Uncertainty principles compared for a Coulomb potential with a 1/r⁴ core in three dimensions

(a) A particle in three dimensions has H = −∇² + V with V = 1/(4r⁴) − 20/r (ħ²/2m = 1). E₀ is its lowest energy with angular momentum ℓ = 3. Find which inequalities for the kinetic energy T bound E₀, and how well.
(b) As in (a), with V = 1/(4r⁴) − 36/r.
(c) As in (a), with V = 1/(4r⁴) − 60/r.

Bounds are rounded outwards (lower ones down, upper ones up). Gaps and percentages come from the rounded numbers as printed.

(a) Writing ψ = r³Yf(r), with Y a spherical harmonic, makes f a radial function in 9 dimensions, with ∇²f = f″ + 8f′/r and weight r⁸.

The radial field r^q has divergence (q + 8)r^(q − 1), so Cauchy–Schwarz gives 4T⟨r^(2q)⟩ ≥ (q + 8)²⟨r^(q − 1)⟩². The power means ⟨r^k⟩^(1/k) grow with k.

Hardy, q = −1. T ≥ (49/4)⟨1/r²⟩, so H ≥ U = −20/r + 49/(4r²) + 1/(4r⁴), and
  r⁴(U + 202/25) = 202r⁴/25 − 20r³ + 49r²/4 + 1/4 = (r − 5/4)²(202r²/25 + r/5 + 1/8) + 7/128 ≥ 0
gives E₀ ≥ −202/25 = −8.08.

Coulomb, q = 0. With s = 1/⟨1/r⟩, T ≥ 16/s², while ⟨1/r⟩ = 1/s and ⟨1/r⁴⟩ ≥ 1/s⁴. So ⟨H⟩ ≥ F = −20/s + 16/s² + 1/(4s⁴), and
  s⁴(F + 25/4) = 25s⁴/4 − 20s³ + 16s² + 1/4 = (25/4)s²(s − 8/5)² + 1/4 ≥ 0
gives E₀ ≥ −25/4 = −6.25.

Heisenberg, q = 1. With s = √⟨r²⟩, T ≥ 81/(4s²). But ⟨1/r⟩ ≥ 1/s points the wrong way for −20/r, so the minimum of −20/s + 81/(4s²) + 1/(4s⁴), about −4.924, is not shown to be a bound. Numerically it lies above E₀.

Upper bound. The mean energy of any trial state is at least E₀. Take f = φ = r^(1/8) e^(−5r/2), so that f′/φ = 1/(8r) − 5/2. Averaging over the normalized φ², ⟨rⁿ⁺¹⟩/⟨rⁿ⟩ = (4n + 37)/20, so ⟨1/r⁴⟩ = 6400/20097, ⟨1/r²⟩ = 400/957 and ⟨1/r⟩ = 20/33. Then
  kinetic = ⟨25/4 − 5/(8r) + 1/(64r²)⟩ = 25/4 − 25/66 + 25/3828 = 1875/319
  potential = ⟨−20/r + 1/(4r⁴)⟩ = −400/33 + 1600/20097 = −22000/1827
and E₀ ≤ 1875/319 − 22000/1827 < −6.1638.

So −6.2500 ≤ E₀ ≤ −6.1638, a gap of 1.4% of the binding energy. Numerically (uncertified) E₀ ≈ −6.16467. On the same scale the lower bounds −8.0800 and −6.2500 miss it by 31% and 1.4%, and the upper by 0.014%.

(b) Hardy, q = −1. T ≥ (49/4)⟨1/r²⟩, so H ≥ U = −36/r + 49/(4r²) + 1/(4r⁴), and
  r⁴(U + 128/5) = 128r⁴/5 − 36r³ + 49r²/4 + 1/4 = (128/5)(r² − 45r/64 − 1/40)² + (45/52)(r − 13/25)² + 87r²/10400 ≥ 0
gives E₀ ≥ −128/5 = −25.6.

Coulomb, q = 0. With s = 1/⟨1/r⟩, T ≥ 16/s², while ⟨1/r⟩ = 1/s and ⟨1/r⁴⟩ ≥ 1/s⁴. So ⟨H⟩ ≥ F = −36/s + 16/s² + 1/(4s⁴), and
  s⁴(F + 20) = 20s⁴ − 36s³ + 16s² + 1/4 = 20(s² − 9s/10 − 1/50)² + (3/5)(s − 3/5)² + 13/500 ≥ 0
gives E₀ ≥ −20.

Heisenberg, q = 1. With s = √⟨r²⟩, T ≥ 81/(4s²). But ⟨1/r⟩ ≥ 1/s points the wrong way for −36/r, so the minimum of −36/s + 81/(4s²) + 1/(4s⁴), about −15.85, is not shown to be a bound. Numerically it lies above E₀.

Upper bound. Take f = φ = √r·e^(−14r/3), so that f′/φ = 1/(2r) − 14/3. Averaging over the normalized φ², ⟨rⁿ⁺¹⟩/⟨rⁿ⟩ = 3(n + 10)/28, so ⟨1/r⁴⟩ = 5488/2187, ⟨1/r²⟩ = 98/81 and ⟨1/r⟩ = 28/27. Then
  kinetic = ⟨196/9 − 14/(3r) + 1/(4r²)⟩ = 196/9 − 392/81 + 49/162 = 931/54
  potential = ⟨−36/r + 1/(4r⁴)⟩ = −112/3 + 1372/2187 = −80276/2187
and E₀ ≤ 931/54 − 80276/2187 = −85141/4374 < −19.465.

So −20.000 ≤ E₀ ≤ −19.465, a gap of 2.7% of the binding energy. Numerically (uncertified) E₀ ≈ −19.4727. On the same scale the lower bounds −25.600 and −20.000 miss it by 31% and 2.7%, and the upper by 0.040%.

(c) Hardy, q = −1. T ≥ (49/4)⟨1/r²⟩, so H ≥ U = −60/r + 49/(4r²) + 1/(4r⁴), and
  r⁴(U + 135/2) = 135r⁴/2 − 60r³ + 49r²/4 + 1/4 = (135/2)(r² − 4r/9 − 1/60)² + (7/6)(r − 3/7)² + 19/1120 ≥ 0
gives E₀ ≥ −135/2 = −67.5.

Coulomb, q = 0. With s = 1/⟨1/r⟩, T ≥ 16/s², while ⟨1/r⟩ = 1/s and ⟨1/r⁴⟩ ≥ 1/s⁴. So ⟨H⟩ ≥ F = −60/s + 16/s² + 1/(4s⁴), and
  s⁴(F + 54) = 54s⁴ − 60s³ + 16s² + 1/4 = (s − 7/12)²(54s² + 3s + 1/8) + (s − 7/16)² + 37/2304 ≥ 0
gives E₀ ≥ −54.

Heisenberg, q = 1. With s = √⟨r²⟩, T ≥ 81/(4s²). But ⟨1/r⟩ ≥ 1/s points the wrong way for −60/r, so the minimum of −60/s + 81/(4s²) + 1/(4s⁴), about −43.35, is not shown to be a bound. Numerically it lies above E₀.

Upper bound. Take f = φ = r e^(−8r), so that f′/φ = 1/r − 8. Averaging over the normalized φ², ⟨rⁿ⁺¹⟩/⟨rⁿ⟩ = (n + 11)/16, so ⟨1/r⁴⟩ = 4096/315, ⟨1/r²⟩ = 128/45 and ⟨1/r⟩ = 8/5. Then
  kinetic = ⟨64 − 16/r + 1/r²⟩ = 64 − 128/5 + 128/45 = 1856/45
  potential = ⟨−60/r + 1/(4r⁴)⟩ = −96 + 1024/315 = −29216/315
and E₀ ≤ 1856/45 − 29216/315 = −5408/105 < −51.504.

So −54.000 ≤ E₀ ≤ −51.504, a gap of 4.8% of the binding energy. Numerically (uncertified) E₀ ≈ −51.5405. On the same scale the lower bounds −67.500 and −54.000 miss it by 31% and 4.8%, and the upper by 0.071%.